Ground state of 9 particles with the inverse-cube repulsion 1/r³ on a cone

9 identical classical particles lie on the cone z = 2ρ, ρ ≤ 1 (ρ is the distance from the z axis). Each of the 36 pairs adds v = 1/r³, with r the straight-line distance. Enclose the lowest energy E₀ over all configurations.

Bounds, including the cost of any other n, are rounded outwards (lower ones down, upper ones up). Gaps come from the printed bounds.

The tangent in r² at r = 1.88 gives v ≥ 0.37624 − 0.063871r² (rounded outwards). All points lie in a ball of squared radius 1.5625, so Σ_pairs r² ≤ 126.5625, and E₀ ≥ 5.46. A regular 9-gon at ρ = 1 has the distances 0.684, 1.286, 1.732, 1.97. Unrounded, they give v = 3.12, 0.471, 0.192, 0.131, so E₀ ≤ 35.3.

The best of 600 numerical descents (point group C2v), with its particles grouped by place on the meridian, and with distances and energies from the unrounded positions:
particles | ρ | z | azimuths φ (°) | nearest r | Σv within
1 | 0 | 0 | – | 1.11 | 0
2 | 0.496 | 0.993 | 31 211 | 0.993 | 1.0219
6 | 1 | 2 | 0 61 121 180 241 301 | 0.992 | 7.5350
Pairs between rows add 1.4625 (1 with 2), 0.5367 (1 with 3), 4.3037 (2 with 3). The total, verified and rounded up, gives E₀ ≤ 14.8598.

Let K(x, x′) = Σ_m K_m(s, s′) cos m(φ − φ′), s being the place on the meridian. If each K_m is a positive semidefinite form in a few functions of s, then Σ_ij K, with i = j included, is a sum of squares. Subtracting it and sharing the one-body terms among the pairs gives E₀ ≥ 36 min [v − 2K(x, x′) + W(x) + W(x′)] with W = −K(x, x)/8. With functions adapted to the trial configuration above, a semidefinite program picks K at sampled positions, and the minimum is then bounded rigorously on small cells that cover all positions. Its dual, the relaxed optimum, is a pair distribution that no configuration need have. The table gives its (uncertified) particle count and mean z in zones cut midway between the rows above. Gaps are relative to 9a|v′(a)| = 27.7, with a = 0.992 the median nearest distance.
functions for m = 0, 1, … | relaxed optimum | lower bound | gap | seconds
4 1 | 0.99 at ≈0, 0.02 at 0.88, 7.99 at 2 | 8.81 | 22% | 5.4
4 2 1 1 | 1.18 at ≈0, 1.9 at 1.03, 5.92 at 2 | 13.30 | 5.6% | 6.4
6 4 3 2 1 | 1 at ≈0, 2.07 at 1.01, 5.93 at 2 | 14.8309 | 0.10% | 7.8
8 6 5 3 3 2 1 1 | 1 at ≈0, 2.07 at 1, 5.93 at 2 | 14.8430 | 0.061% | 8.3
11 9 8 6 5 4 3 3 2 1 1 | 1 at ≈0, 2.02 at 1, 5.98 at 2 | 14.8486 | 0.040% | 10

A harmonic costs nothing on a thin ring where its own sum vanishes. On the trial's largest row, the unrounded angles give Σ_ij cos m(φ − φ′) = 0, 0.004, 0, 0.02, 0, 35.92, 0, 0.07, 0, 0.1 for m = 1 to 10. Of the best kernel's gap of 0.0112 (with shares from unrounded values), 52% is the trial's Σ_ij K, led by m = 2 (42%) and m = 8 (7%). Passing from sampled positions to whole cells loses 29%, and the rest is pairs above the minimum.

The number n of particles with z < 1.5 is 3 in the trial and 3.02 in the best kernel's relaxed optimum. Once n is fixed, pairs with two, one or no particles there can have separate minima. For n = 3 a new kernel gives 3 × 0.101622 + 18 × 0.4352367 + 15 × 0.4474168 ≥ 14.8503. One more kernel is made for n = 0 to 2 together and one for n = 4 to 9 together (30 s in all), and each n takes the best bound from any kernel, the earlier ones included:
n | E, at least
0 | 19.8682
1 | 19.0920
2 | 16.7842
3 | 14.8503
4 | 15.7776
5 | 17.1314
6 to 9 | 18.1641
Every ground state thus has n = 3, and any other n costs at least 0.91 more. In all, 14.8503 ≤ E₀ ≤ 14.8598, a gap of 0.034% against the tangent's 34%.